Effective mass along ∇z from the ground state's density, in a tetragonal lattice with space group P4₂/nnm

In the infinite continuum, H = −∇² + (∇²√ρ)/√ρ has ground state √ρ, where

ρ = 1 − 0.15 C₁ + 0.15 C₂ + 0.6 C₃
C₁ = cos 2z
C₂ = sin x sin z − sin y sin z
C₃ = cos x cos y cos z

The coordinates are the phases of the reciprocal basis vectors, in which ∇² = ∂x² + ∂y² + 0.25∂z². For small k along ∇z the lowest band is φ|k|². Bound φ = m/m*, which is also a mean-field condensate's superfluid fraction at this density.

Bounds are rounded outwards (lower ones down, upper ones up). Percentages come from the printed numbers.

For periodic u, the state √ρ exp(iκ(z + u)) has energy κ²J, where J = ⟨ρ|∇(z + u)|²⟩ is a mean over the cell. The best u is exact to order κ², so φ = min J/0.25. Subdividing the cell proves 0.24 ≤ ρ ≤ 1.46, so φ ≥ 0.24. By Cauchy–Schwarz, any conserved current also gives a lower bound. A uniform one gives φ ≥ 1/⟨1/ρ⟩ ≥ 0.90, and straight streamlines (Leggett) the mean of each line's harmonic mean, φ ≥ 0.91. At fixed z, ρ averages to 1 − 0.15 cos 2z, so the best u(z) gives the harmonic mean of that, φ ≤ 0.989.

Any u has a residual r = ∇·ρ∇(z + u), and correcting it would lower J by exactly ⟨r (−∇·ρ∇)⁻¹ r⟩. Replacing ρ there by its extremes puts the minimum between J − R/0.24 and J − R/1.46, where R = ⟨r (−∇²)⁻¹ r⟩. These eleven waves are needed, with −∇²f = tf:

wave | t | mean square
f₁ = sin 2z | 1 | 1/2
f₂ = sin x cos z − sin y cos z | 1.25 | 1/2
f₃ = cos x cos y sin z | 2.25 | 1/8
f₄ = sin x sin y sin 2z | 3 | 1/8
f₅ = sin x cos 3z − sin y cos 3z | 3.25 | 1/2
f₆ = sin 4z | 4 | 1/2
f₇ = cos x cos y sin 3z | 4.25 | 1/8
f₈ = sin 2x cos y − cos x sin 2y | 5 | 1/2
f₉ = cos 2x sin 2z + cos 2y sin 2z | 5 | 1/2
f₁₀ = sin 2x cos y cos 2z − cos x sin 2y cos 2z | 6 | 1/4
f₁₁ = cos 2x cos 2y sin 2z | 9 | 1/8

∇z·∇C₁ = −0.5 f₁, ∇z·∇C₂ = 0.25 f₂ and ∇z·∇C₃ = −0.25 f₃. So u = 0 has r = 0.075 f₁ + 0.0375 f₂ − 0.15 f₃ and R = 0.075²×(1/2)/1 + 0.0375²×(1/2)/1.25 + 0.15²×(1/8)/2.25 ≈ 0.004625, giving 0.922 ≤ φ ≤ 0.988. Next vary u in f₁, f₂ and f₃.

−∇·(C₁∇f₁) = f₆
−∇·(C₂∇f₁) = (1/4) f₂ − (3/4) f₅
−∇·(C₃∇f₁) = (1/4) f₃ + (3/4) f₇
−∇·(C₁∇f₂) = (3/8) f₂ + (7/8) f₅
−∇·(C₂∇f₂) = (1/4) f₁ − (3/2) f₄ − (5/8) f₉
−∇·(C₃∇f₂) = (1/2) f₈ + (5/8) f₁₀
−∇·(C₁∇f₃) = −(7/8) f₃ + (11/8) f₇
−∇·(C₂∇f₃) = (3/4) f₈ − (7/8) f₁₀
−∇·(C₃∇f₃) = (1/16) f₁ + (5/16) f₉ + (9/16) f₁₁

With coefficients c₁, c₂ and c₃, J = 0.25 − 0.075 c₁ − 0.0375 c₂ + 0.0375 c₃ + 0.5 c₁² + 0.0375 c₁c₂ + 0.0375 c₁c₃ + 0.596875 c₂² + 0.29765625 c₃². Near its minimum, u = 0.076 f₁ + 0.029 f₂ − 0.068 f₃ has J ≈ 0.24532 and
r = 0.0004625 f₁ + 0.00003125 f₂ + 0.000525 f₃ + 0.006525 f₄ + 0.01235625 f₅ + 0.0114 f₆ − 0.048225 f₇ − 0.00105 f₈ + 0.01546875 f₉ − 0.0198 f₁₀ + 0.02295 f₁₁.
Then R ≈ 0.000158 (its largest parts being 43% from f₇, 15% from f₉ and 15% from f₅), so 0.9786 ≤ φ ≤ 0.9809. The best u has the symmetry of ∇z·∇ρ, and all such waves up to a cutoff give:

symmetrized waves in u | J/0.25 ≤ | φ ≥ | φ ≤ | width/(1 − φ) | time
3 with t ≤ 2.25 | 0.9813 | 0.9786 | 0.9809 | 12% | 0.6 ms
7 with t ≤ 4.25 | 0.98080 | 0.97966 | 0.98061 | 4.9% | 0.4 ms
17 with t ≤ 8.25 | 0.98056 | 0.98027 | 0.98051 | 1.2% | 0.6 ms
38 with t ≤ 14.25 | 0.980476 | 0.980452 | 0.980473 | 0.11% | 0.7 ms
84 with t ≤ 26 | 0.9804685 | 0.9804671 | 0.9804683 | 0.0061% | 1 ms
187 with t ≤ 45.25 | 0.98046801 | 0.98046794 | 0.98046800 | 0.00031% | 2 ms

So 1.01992109 ≤ m*/m ≤ 1.01992117. Second order in ρ − 1 gives 1 − 0.004625/0.25, which is provably too high, by about 5.3% of 1 − φ. Along ∇x, φ lies in [0.9731, 0.9732], so that direction is heavier.

Changing the modulation gives:

ρ | second order | certified φ
1 − 0.075 C₁ + 0.075 C₂ + 0.3 C₃ | 0.9954 | [0.9953, 0.9954]
1 + 0.15 C₂ + 0.6 C₃ | 0.9928 | [0.9925, 0.9926]
1 − 0.15 C₁ + 0.6 C₃ | 0.9838 | [0.9826, 0.9827]
1 − 0.15 C₁ + 0.15 C₂ | 0.9865 | [0.9865, 0.9866]